Pairing of 22 active electrons in shells of a cubic grain: quasi-spin bounds

Above twelve frozen levels, the model keeps six levels at ε = 0, 1, 3, 4, 7, 8 (in model units), with room for Ω = 6, 4, 6, 6, 6, 3 time-reversed pairs. All 22 electrons are paired (seniority 0). With p_j pairs in level j, and S₊ = Σ S_j₊ creating a pair in any state,
H = 2 p₂ + 6 p₃ + 8 p₄ + 14 p₅ + 16 p₆ − G S₊S₋, G = 0.15.
Bound the lowest energy E in this sector.

Bounds are rounded outwards (lower ones down, upper ones up), and the terms that go into them to the safe side. Gaps come from the printed numbers, unless stated otherwise.

The levels are quasi-spins 3, 2, 3, 3, 3, 3/2, with S_j₊S_j₋ = p_j(Ω_j − p_j + 1). The Fermi sea p = (6, 4, 1, 0, 0, 0) gives E ≤ 14 − 0.15·(6·1 + 4·1 + 1·6) = 11.6. The total quasi-spin is ≤ 31/2, so its Casimir gives S₊S₋ ≤ 11·21 = 231 and E ≥ 14 − 0.15·231 = −20.65. The state φ that attains 231 fills each level to 11/31, and has energy (11/31)·224 − 34.65 ≤ 44.84.

Pair vibrations (RPA). Close the lowest two levels, with ten pairs and energy 8. Let b = S_j₋/√Ω_j above and S_j₊/√Ω_j below. Then b†b is at most the number of excitations and [b, b†] ≤ 1, so Bogoliubov's sum of squares for true bosons, if stable, still bounds H from below. Give the bosons the coupling 0.11, and bound the other 0.04 of G by the Casimir. The modes solve
6/z + 4/(z − 2) + 6/(6 − z) + 6/(8 − z) + 6/(14 − z) + 3/(16 − z) = 1/0.11.
At z = 4.251 the left side is at most 1.4115 + 1.7770 + 3.4306 + 1.6005 + 0.6155 + 0.2554 < 1/0.11, so this chemical potential is stable, and the roots below that are ≤ 0.636 and 3.363. Their shifts from the closed levels give the zero-point energy, and the extra pair counts at the chemical potential, so E ≥ 8 + 4.251 − (0.636 − 0) − (3.363 − 2) − 0.04·231 ≥ 1.01.

Two-level pieces. Write H as a sum of five pieces, each with one step of the spectrum and a share of G, so that E is at least the sum of their minima. With q pairs above level k, a piece is tridiagonal in q, for two quasi-spins that Perron–Frobenius makes maximal.
k | piece | quasi-spins | q | lowest ≥
1 | 2 q − 0.018 S₊S₋ | 3, 25/2 | 5 to 11 | 7.862
2 | 4 q − 0.093 S₊S₋ | 5, 21/2 | 1 to 11 | −1.435
3 | 2 q − 0.036 S₊S₋ | 8, 15/2 | 0 to 11 | −3.308
4 | 6 q − 0.0015 S₊S₋ | 11, 9/2 | 0 to 9 | −0.199
5 | 2 q − 0.0015 S₊S₋ | 14, 3/2 | 0 to 3 | −0.298
Piece 1 has diagonal (8.002, 9.66, 11.39, 13.192, 15.066, 17.012, 19.03) and off-diagonal −0.018·(√720, √1330, √1728, √1836, 40, √990). Shifted by −7.862, its pivots are 0.140, 0.132, 0.256, 3.15, 7.01, 9.08, 11 > 0.
Piece 5 has diagonal (−0.297, 1.7105, 3.724, 5.7435) and off-diagonal −0.0015·(√594, √760, √540). Shifted by 0.298, its pivots are 0.00100, 0.672, 4.02, 6.0 > 0.
Summing all five, E ≥ 2.62.

Cauchy–Schwarz. With weights w = 0.23, 0.226, 0.231, 0.193, 0.084, 0.036 of sum 1, S₊S₋ ≤ Σ S_j₊S_j₋/w_j, so H ≥ Σ f_j(p_j) with convex f_j:
f₁ = −(0.15/0.23) p(7 − p), increments −3.91, −2.61, −1.30, 0, 1.30, 2.61
f₂ = 2 p − (0.15/0.226) p(5 − p), increments −0.65, 0.67, 2.00, 3.33
f₃ = 6 p − (0.15/0.231) p(7 − p), increments 2.10, 3.40, 4.70, 6.00, 7.30, 8.60
f₄ = 8 p − (0.15/0.193) p(7 − p), increments 3.34, 4.89, 6.45, 8.00, 9.55, 11.11
f₅ = 14 p − (0.15/0.084) p(7 − p), increments 3.29, 6.86, 10.43, 14.00, 17.57, 21.14
f₆ = 16 p − (0.15/0.036) p(4 − p), increments 3.50, 11.83, 20.17
The 11 smallest increments end at 3.29 (next: 3.33) and give p = (6, 3, 1, 0, 1, 0), so E ≥ −3.914 + 2.017 + 2.103 + 0 + 3.285 + 0 ≥ 3.49.

Barta. No off-diagonal element of H is positive, so E is at least the least local energy Hψ/ψ of any ψ > 0. With the amplitude Π x_j^p_j on each placement of the 11 pairs, Hψ/ψ = Σ 2ε_j p_j − G[11 + (Σ p_j/x_j)(Σ (Ω_j − p_j) x_j)]. For x = 1, 1, 0.3066, 0.2356, 0.1425, 0.1269, the five lowest of the 2,635 fillings p and the highest are
(0, 0, 0, 2, 6, 3): 148 − 0.15·(11 + 74.235·12.782) ≥ 4.01
(0, 0, 5, 6, 0, 0): 78 − 0.15·(11 + 41.775·11.5423) ≥ 4.02
(0, 0, 0, 5, 6, 0): 124 − 0.15·(11 + 63.328·12.4559) ≥ 4.02
(6, 4, 1, 0, 0, 0): 14 − 0.15·(11 + 13.262·4.1823) ≥ 4.03
(0, 0, 0, 6, 5, 0): 118 − 0.15·(11 + 60.555·12.3628) ≥ 4.05
(1, 4, 0, 0, 3, 3): 98 − 0.15·(11 + 49.694·8.6807) ≥ 31.64
So E ≥ 4.01.

The projected BCS state (S₁₊ + 0.66 S₂₊ + 0.15 S₃₊ + 0.089 S₄₊ + 0.038 S₅₊ + 0.032 S₆₊)¹¹|0⟩/11! has a squared norm of about 0.0202, the t¹¹ coefficient of (1 + t)⁶ (1 + 0.4356 t)⁴ (1 + 0.0225 t)⁶ (1 + 0.007921 t)⁶ (1 + 0.001444 t)⁶ (1 + 0.001024 t)³. It has ⟨p⟩ ≈ 5.64, 3.49, 1.26, 0.488, 0.0930, 0.0331 and, from unrounded values, Σ 2ε_j⟨p_j⟩ ≤ 20.2414 and ⟨S₊S₋⟩ ≥ 77.4115, so E ≤ 20.2414 − 0.15·77.4115 ≤ 8.630. Barta's least and greatest local energies Hψ/ψ for a converged ψ > 0 (2,635 components, 0.1 s) give 8.527 ≤ E ≤ 8.528, with ⟨p⟩ ≈ 5.64, 3.49, 1.27, 0.473, 0.0944, 0.0335. That upper bound is a gain of 3.072 on the sea, of which this projected state misses 3.3%.

The column G = 0.15 gives the gap from each lower bound above to 8.528, as a share of that gain. The other two use their own gains, and retuned, unrounded bounds.
method | G = 0.0375 | G = 0.15 | G = 0.6 | time
Casimir | 8088% | 950% | 72% | <1 ms
bosons | 9.5% | 245% | 43% | 0.2 s
two-level pieces | 666% | 192% | 8.0% | 0.2 s
Cauchy–Schwarz | 1347% | 164% | 39% | 0.2 s
Barta | 551% | 147% | 5.5% | 80 ms